Quantum free energy of a two-particle Fermi–Pasta–Ulam chain at T = 1/2

With ħ and Boltzmann's constant 1, H = (p_x² + p_y²)/2 + V on the whole plane, and V = x² − xy + y² + (1/10)x⁴ + (1/10)y⁴ + (1/10)(x − y)⁴. Bound F = −T ln Z, where Z = tr e^(−H/T).

Bounds are rounded outwards (lower ones down, upper ones up), and the gaps between them come from the printed numbers, unless stated otherwise.

Expanded, V = (1/5)x⁴ − (2/5)x³y + (3/5)x²y² − (2/5)xy³ + (1/5)y⁴ + x² − xy + y².

Take a Gaussian state centred at 0 with covariances [3/8, 1/8; 1/8, 3/8] in position and [9/10, −1/5; −1/5, 9/10] in momentum. By Wick, ⟨x⁴⟩ = 27/64, ⟨x³y⟩ = 9/64, ⟨x²y²⟩ = 11/64, ⟨xy³⟩ = 9/64, ⟨y⁴⟩ = 27/64, ⟨x²⟩ = 3/8, ⟨xy⟩ = 1/8 and ⟨y²⟩ = 3/8, so ⟨H⟩ = 9/10 + 27/320 − 9/160 + 33/320 − 9/160 + 27/320 + 3/8 − 1/8 + 3/8 = 539/320. The covariances' product has eigenvalues (n + ½)² = 11/40, 7/20, and those Bose occupations give the entropy S = Σ[(n + 1)ln(n + 1) − n ln n] ≈ 0.4300. Any state has ⟨H⟩ − TS ≥ F (Gibbs–Bogoliubov), so F ≤ 1.4694.

Oscillator states |n,m⟩ of frequencies 5/3 and 5/3 have ⟨H⟩ = (27/250)n² + (27/125)nm + (27/250)m² + (1237/750)n + (1237/750)m + 2393/1500, whose lowest values are 1.595, 3.353, 3.353, 5.326, 5.326, 5.326. By Peierls's inequality their Boltzmann factors sum to at most Z, so all those with n, m ≤ 17 together give F ≤ 1.5657.

From below, V = (6/5)x² − (6/5)xy + (6/5)y² − 3/40 + P with P = (1/10)(x² − 1/2)² + (1/10)(y² − 1/2)² + (1/10)(x² − 2xy + y² − 1/2)² ≥ 0. Dropping P lowers every level, and leaves a harmonic well with floor −3/40, Hessian [12/5, −6/5; −6/5, 12/5] and ω² = 6/5, 18/5. The floor plus Σ T ln(2 sinh(ω/2T)), about −0.0750 + 0.4884 + 0.9373, gives F ≥ 1.3507.

Golden–Thompson, tr e^(A+B) ≤ tr e^A e^B, puts F above its classical value: Z ≤ (T/2π) ∫e^(−V/T). The first factor is 0.07958, and interval arithmetic puts the integral at most 1.5698, so F ≥ 1.0400.

Jensen's inequality for paths about their centroid (Feynman–Hibbs) smears V with variance 1/(12T) = 1/6 into (1/5)x⁴ − (2/5)x³y + (3/5)x²y² − (2/5)xy³ + (1/5)y⁴ + (13/10)x² − (7/5)xy + (13/10)y² + 23/60. The same formula then bounds Z from below, with an integral of at least 0.6028, so F ≤ 1.5186.

Another split, picked for its gap in a larger basis, is V = (11/5)x² − (11/5)xy + (11/5)y² − 27/10 + P with P = (1/10)(x² − 3)² + (1/10)(y² − 3)² + (1/10)(x² − 2xy + y² − 3)². Now keep P, and let Π project on the harmonic well's states of few quanta. The levels of ΠHΠ bound F from above. Replacing P by the smaller PΠ(ΠPΠ)⁻¹ΠP (Bazley–Fox) bounds it from below, and changes only finitely many harmonic levels, so the rest sum exactly. Gaps are relative to the estimated mean energy above V's minimum, Δ ≈ 1.67.
quanta | states | F ≥ | F ≤ | gap/Δ | time
1 | 3 | 1.338 | 1.511 | 10% | <0.01 s
2 | 6 | 1.454 | 1.470 | 0.96% | <0.01 s
4 | 15 | 1.46382 | 1.46415 | 0.020% | <0.01 s
6 | 28 | 1.463904 | 1.463926 | 0.0013% | <0.01 s
8 | 45 | 1.4639079 | 1.4639092 | 7.8×10⁻⁵% | <0.01 s
12 | 91 | 1.4639081 | 1.4639082 | 6.0×10⁻⁶% | 0.03 s
With 15 states the first levels lie in [1.5203, 1.5204], [2.695, 2.698], [3.629, 3.634], [3.960, 3.964], [4.899, 4.907], [5.25, 5.36]. With the first split, 45 states would leave an unrounded gap of 0.00044% of Δ. That split's harmonic bound beats the first row's lower bound.

These are the bounds on F over a range of temperatures, with each simple method's parameters chosen anew.
T | harmonic: F ≥ | classical: F ≥ | 91 states | Gaussian: F ≤ | Peierls: F ≤ | Hibbs: F ≤
1 | 0.851 | 0.788 | [1.044, 1.045] | 1.059 | 1.229 | 1.055
1/2 | 1.350 | 1.040 | [1.463, 1.464] | 1.470 | 1.566 | 1.519
1/4 | 1.419 | 0.851 | [1.517, 1.518] | 1.524 | 1.593 | 1.813
1/8 | 1.424 | 0.594 | [1.520, 1.521] | 1.526 | 1.594 | 2.814